Critical couplings of the finite-range well 2 − r in four dimensions, from Birman–Schwinger traces

In the continuum in four dimensions, H = −∇² − g v(r) (ħ = 1, mass ½), with v(r) = 2 − r for r < 1 and v = 0 beyond. Bound states with ℓ = 0 appear at couplings g₁ < g₂ < …. Bound the first two from the sums Tₙ = Σⱼ gⱼ⁻ⁿ, then repeat for ℓ = 1 and for ℓ = 2.

Bounds are rounded outwards (lower ones down, upper ones up). Percentages come from the printed numbers.

At zero energy the radial function is f, with f″ + 3f′/r = −g v f and f(0) = 1. It joins 1/r² at r = 1 when the Jost function D(g) = f(1) + f′(1)/2 vanishes. In f = Σ(−g)ⁿfₙ, with f₀ = 1, the step from v fₙ to fₙ₊₁ turns r^p into r^(p+2)/((p + 2)(p + 4)). With D = Σ(−g)ⁿdₙ, so that dₙ₊₁ = ∫₀¹ r v fₙ dr/2:

v f₀ = 2 − r
f₁ = r²/4 − r³/15
d₁ = 1/2 − 1/6 = 1/3 ≈ 0.3333333
v f₁ = r²/2 − 23r³/60 + r⁴/15
f₂ = r⁴/48 − 23r⁵/2100 + r⁶/720
d₂ = 1/16 − 23/600 + 1/180 = 107/3600 ≈ 0.02972222
v f₂ = r⁴/24 − 359r⁵/8400 + 173r⁶/12600 − r⁷/720
f₃ = r⁶/1152 − 359r⁷/529200 + 173r⁸/1008000 − r⁹/71280
d₃ = 1/288 − 359/117600 + 173/201600 − 1/12960 = 15247/12700800 ≈ 0.001200476
d₄ ≈ 0.00002749557, d₅ ≈ 4.047498×10⁻⁷, d₆ ≈ 4.147924×10⁻⁹

Decimals are shown rounded, and later steps use unrounded values. D is the determinant Π(1 − g/gⱼ) of a positive kernel, so T₁ = d₁, T₂ = d₁T₁ − 2d₂, and so on by Newton's identities:

T₂ = 1/9 − 107/1800 = 31/600 ≈ 0.051666667
T₃ = 31/1800 − 107/10800 + 15247/4233600 = 1027/94080 ≈ 0.010916241
T₄ = 1027/282240 − 3317/2160000 + 15247/38102400 − 2817007/25613280000 ≈ 0.0023932753
T₅ ≈ 0.00052818659, T₆ ≈ 0.00011672284

Positivity means Tₙ^(−1/n) < g₁ < Tₙ₋₁/Tₙ. By Bonferroni's inequalities, the first zero of D cut off at order n is a lower bound for odd n and an upper one for even n. A validated node count gives 4.52356405 < g₁ < 4.52356406, and brackets give each printed bound's relative error, from the middle of that interval.

n | Tₙ^(−1/n) | Tₙ₋₁/Tₙ | zero at order n
1 | 3.00 (34%) | none | 3.00 (34%)
2 | 4.39 (3.0%) | 6.46 (43%) | none
3 | 4.507 (0.37%) | 4.74 (4.8%) | 4.446 (1.7%)
4 | 4.5211 (0.054%) | 4.562 (0.85%) | 4.5293 (0.13%)
5 | 4.52316 (0.0089%) | 4.5312 (0.17%) | 4.52329 (0.0061%)
6 | 4.523494 (0.0015%) | 4.5252 (0.036%) | 4.5235733 (0.00020%)

Four traces also define a 2×2 Ritz problem, (T₁ − gT₂)(T₃ − gT₄) = (T₂ − gT₃)², or g² − 52.08129g + 215.9656 = 0. Its roots G₁ ≈ 4.54298 and G₂ ≈ 47.538 give g₁ ≤ 4.543, 2.0 times closer than T₃/T₄, and g₂ ≤ 47.6. Taking G₂⁻⁴ ≈ 1.96×10⁻⁷ out of T₄ raises that trace's bound from 4.521180 to g₁ ≥ 4.521272, which removes 3.9% of its error. Taking G₁⁻² ≈ 0.048453 out of T₂ gives g₂ ≥ 17.6, which is 17% below the node count's g₂ ≈ 21.276.

For ℓ = 1, the divisor is (p + 2)(p + 6) and D = f(1) + f′(1)/4:
v f₀ = 2 − r
f₁ = r²/6 − r³/21
d₁ = 1/4 − 1/12 = 1/6 ≈ 0.1666667
v f₁ = r²/3 − 11r³/42 + r⁴/21
f₂ = r⁴/96 − 11r⁵/1890 + r⁶/1260
d₂ = 1/48 − 11/840 + 1/504 = 7/720 ≈ 0.009722222
v f₂ = r⁴/48 − 667r⁵/30240 + r⁶/135 − r⁷/1260
f₃ = r⁶/2880 − 667r⁷/2328480 + r⁸/12960 − r⁹/147420
d₃ = 1/1152 − 667/846720 + 1/4320 − 1/45360 = 23/79380 ≈ 0.0002897455
d₄ = 17573/3353011200
T₂ = 1/36 − 7/360 = 1/120 ≈ 0.008333333
T₃ = 1/720 − 7/4320 + 23/26460 = 1/1568 ≈ 0.0006377551
T₄ = 1/9408 − 7/86400 + 23/476280 − 17573/838252800 = 6299/119750400 ≈ 0.00005260108
Then g² − 109.2104g + 1165.682 = 0, so 11.742 ≤ g₁ ≤ 12.00 and, from T₂, 26.9 ≤ g₂ ≤ 97.3.

For ℓ = 2, the divisor is (p + 2)(p + 8) and D = f(1) + f′(1)/6:
v f₀ = 2 − r
f₁ = r²/8 − r³/27
d₁ = 1/6 − 1/18 = 1/9 ≈ 0.1111111
v f₁ = r²/4 − 43r³/216 + r⁴/27
f₂ = r⁴/160 − 43r⁵/11880 + r⁶/1944
d₂ = 1/96 − 43/6480 + 1/972 = 187/38880 ≈ 0.004809671
v f₂ = r⁴/80 − 641r⁵/47520 + 497r⁶/106920 − r⁷/1944
f₃ = r⁶/5760 − 641r⁷/4324320 + 71r⁸/1710720 − r⁹/262440
d₃ = 1/2880 − 641/1995840 + 497/5132160 − 1/104976 = 7331/64665216 ≈ 0.0001133685
d₄ ≈ 1.691303×10⁻⁶
T₂ = 1/81 − 187/19440 = 53/19440 ≈ 0.002726337
T₃ = 53/174960 − 187/349920 + 7331/21555072 = 11707/107775360 ≈ 0.0001086241
T₄ ≈ 0.000012069343 − 0.000013112786 + 0.000012596503 − 6.765211×10⁻⁶ ≈ 4.787849×10⁻⁶
Then g² − 188.0531g + 3697.017 = 0, so 21.37 ≤ g₁ ≤ 22.31 and, from T₃, 37.8 ≤ g₂ ≤ 166.

In these two cases node counts give g₁ ≈ 11.781 and 21.550, and g₂ ≈ 35.344 and 51.985, so g₂/g₁ goes from 4.70 to 3.00 and 2.41. Bargmann's 1/T₁ now falls short of g₁ by 49% and 58%, and T₂^(−1/2) by 7.0% and 11%. These intervals don't order the second ℓ = 0 level and the first ℓ = 2 level, which the node count puts at g ≈ 21.276 and 21.550.